Sums of squares for the gap of a 5-state chain with a matrix-product ground state

On an infinite chain with the states |0⟩, |1⟩, |2⟩, |3⟩, |4⟩, Ω has amplitudes ⋯A(s₁)A(s₂)⋯, where
A(0) = [[0,2,0], [0,0,−1], [−2,0,0]]
A(1) = [[0,0,1], [−1,0,0], [0,−1,0]]
A(2) = [[2,0,0], [0,2,0], [0,0,−2]]
A(3) = [[0,0,1], [2,0,0], [0,−1,0]]
A(4) = [[1,0,0], [0,−1,0], [0,0,1]]
In H = Σhᵢ, each h projects 2 adjacent sites on the kernel of their density matrix in Ω. Bound the bulk gap Δ.

All bounds are rounded outwards (lower ones down, upper ones up). The percentage width comes from the printed bounds.

The entries of A(s₁)A(s₂) give the 2-site states that occur in Ω:
(1,1): −2|01⟩ + 4|03⟩ − 2|10⟩ + 4|22⟩ + 2|24⟩ − 2|30⟩ + 2|42⟩ + |44⟩
(1,2): 4|02⟩ − 2|04⟩ − |11⟩ − |13⟩ + 4|20⟩ − |31⟩ − |33⟩ + 2|40⟩
(1,3): −2|00⟩ − 2|12⟩ + |14⟩ + 2|21⟩ + 2|23⟩ − 2|32⟩ + |34⟩ + |41⟩ + |43⟩
(2,1): 2|00⟩ − 2|12⟩ − |14⟩ − 2|21⟩ + 4|23⟩ + 4|32⟩ + 2|34⟩ + |41⟩ − 2|43⟩
(2,2): |01⟩ + |03⟩ − 2|10⟩ + 4|22⟩ − 2|24⟩ + 4|30⟩ − 2|42⟩ + |44⟩
(2,3): 2|02⟩ − |04⟩ − |11⟩ − |13⟩ − 2|20⟩ + 2|31⟩ + 2|33⟩ + |40⟩
(3,1): −4|02⟩ − 2|04⟩ + |11⟩ − 2|13⟩ + 4|20⟩ + |31⟩ − 2|33⟩ − 2|40⟩
(3,2): −4|00⟩ − 2|12⟩ + |14⟩ + 2|21⟩ + 2|23⟩ − 2|32⟩ + |34⟩ − |41⟩ − |43⟩
(3,3): −2|01⟩ − 2|03⟩ + |10⟩ + 4|22⟩ − 2|24⟩ + |30⟩ − 2|42⟩ + |44⟩
They span 9 of 25 dimensions. Products of length 2 span all 3×3 matrices and 3 sites have exactly 9 zero-energy states. So on any longer stretch those differ only by their end indices, and Ω is the infinite chain's only one. The range of h, split into the parts P that it does not mix, is the orthogonal complement, spanned by these vectors:
P₁: |12⟩ − |21⟩ + |23⟩ − |32⟩; |14⟩ − |34⟩ + |41⟩ − |43⟩; |00⟩ − |12⟩ − |14⟩ − |32⟩ − |41⟩; 2|14⟩ − |21⟩; |23⟩ − 2|34⟩; |00⟩ + |12⟩ + |14⟩ + |21⟩ + |23⟩ − |41⟩
P₂: |24⟩ − |42⟩; 2|01⟩ + |10⟩ + |22⟩ − |30⟩; |01⟩ − |03⟩ − |10⟩ − |30⟩ + 2|44⟩; |01⟩ − |03⟩ − |10⟩ + |22⟩ − |30⟩ − 2|44⟩; |01⟩ − |03⟩ + |10⟩ + |22⟩ + 2|24⟩ + |30⟩ + |42⟩
P₃: |11⟩ − |13⟩ − |31⟩ + |33⟩; |02⟩ − 2|40⟩; |04⟩ − 2|13⟩ − |20⟩ − 2|33⟩ + |40⟩; 2|04⟩ − 2|11⟩ − |13⟩ + |20⟩ + |33⟩ − |40⟩; |02⟩ + 2|04⟩ + 2|11⟩ + |20⟩ + 2|31⟩

The transfer map E(X) = ΣA(s)XA(s)ᵀ is [[5,4,2], [5,5,1], [4,2,5]] on X₁₁,X₂₂,X₃₃ and [[3,−2,1], [−1,−5,2], [−4,−2,−3]] on X₁₂,X₂₃,X₃₁ (likewise transposed). From (x − 11)(x² − 4x + 1)(x³ + 5x² − 3x − 61)² = 0 its top eigenvalue is λ = 11, with left eigenvector L = diag(17, 14, 8) and right R = diag(1, 1, 1). The next in modulus is 4.54e^(±0.84πi), so the correlation length is 1.13.

One site has density matrix [[114,0,0,0,0], [0,39,0,−3,0], [0,0,156,0,−10], [0,−3,0,81,0], [0,0,−10,0,39]]/429. A single mode Σₓe^(ikx)(Oₓ − ⟨O⟩)Ω is orthogonal to Ω, so Δ is at most its energy f/S, where f and S are the Fourier sums over all x of ⟨O₀†HOₓ⟩ and of the connected Cₓ = ⟨O₀†Oₓ⟩. Cₓ and S come from unrounded values. The 9 best distinct bounds from the |s⟩⟨t|, with k the best multiple of π/2 or π/3 for each O:
O | ⟨O⟩ | C₀, C₁, C₂ | f | k | S | Δ ≤
|0⟩⟨1| | 0 | 1/11, 8/1573, −0.00967 | 0.07907 + 0.02534 cos k | 2π/3 | 0.1094 | 0.607
|0⟩⟨2| | 0 | 4/11, 8/429, 0.0122 | 0.321 + 0.00937 cos k | 0 | 0.434 | 0.762
|0⟩⟨3| | 0 | 27/143, −32/1573, 0.00235 | 0.167 + 0.00881 cos k | π | 0.225 | 0.704
|0⟩⟨4| | 0 | 1/11, −50/4719, −38/4719 | 0.08028 − 0.009828 cos k | 2π/3 | 0.1122 | 0.760
|2⟩⟨0| | 0 | 38/143, 8/429, 0.0122 | 0.2197 + 0.005725 cos k | 0 | 0.3360 | 0.671
|2⟩⟨1| | 0 | 1/11, −4/429, 0.0164 | 0.0701 + 0.00235 cos k | π | 0.149 | 0.455
|2⟩⟨3| | 0 | 27/143, 124/4719, 0.0118 | 0.140 + 0.0218 cos k | 0 | 0.267 | 0.606
|2⟩⟨4| | −10/429 | 0.0904, 0.0325, 0.00107 | 0.07164 + 0.02364 cos k | 0 | 0.1579 | 0.604
|3⟩⟨2| | 0 | 4/11, 124/4719, 0.0118 | 0.425 + 0.0173 cos k | 0 | 0.442 | 1.01
Optimizing a plane wave of one tensor B that replaces the A's on 1, 2, 3 sites (36, 180, 900 parameters, 6 s) gives Δ ≤ 0.130, 0.111, 0.109 at k = π.

Lower bounds. Let εₘ be the least nonzero level of m consecutive terms with open ends. Terms more than 1 apart commute, so their products are ≥ 0, and ‖h‖ ≤ 1. Squaring the block and adding its translates, as Knabe did, then gives Δ ≥ (mεₘ − 1)/(m − 1), which no length below makes positive. More flexibly, a semidefinite program makes Σᵢⱼhᵢhⱼ/(m − |i − j|) − γΣhᵢ/m + Y⊗1 − 1⊗Y ≥ 0 on the block, where Y acts on the excited states of m − 1 terms, within each class of strings that they connect. Over all translates Y cancels and only distant products are missing, so H² ≥ γH and Δ ≥ γ.
m | largest matrix | εₘ ≥ | unknowns in Y | γ | seconds
2 | 42 | 0.1050 | 51 | fails (≈ −0.43) | 0.05
3 | 209 | 0.1001 | 2301 | 0.0414 | 5

What mattered at m = 3. Each version of that inequality is limited by a worst block state (uncertified), whose products at distance 0, 1, … add up to about the best γ, in units of its energy. With Y = 0 it has 36, 52, 12% of its energy on successive terms, whereas Y forces equal shares.
version | % of its energy in the leading parts of h | products by distance | γ
Y = 0 | P₁: 51, P₃: 30, P₂: 19 | 1.000, −1.362, 0.044 | none
no products beyond distance 1 | P₁: 40, P₃: 31, P₂: 29 | 1.000, −1.162 | none
full | P₁: 44, P₃: 31, P₂: 25 | 1.0000, −1.0355, 0.0769 | 0.0414
The best trial state puts 49, 27, 24% of its energy in P₁, P₂, P₃.

So 0.0414 ≤ Δ ≤ 0.109, a width of 62% of the upper bound. A ring of 6 sites has gap 0.110 (uncertified), but these bounds are for the infinite chain.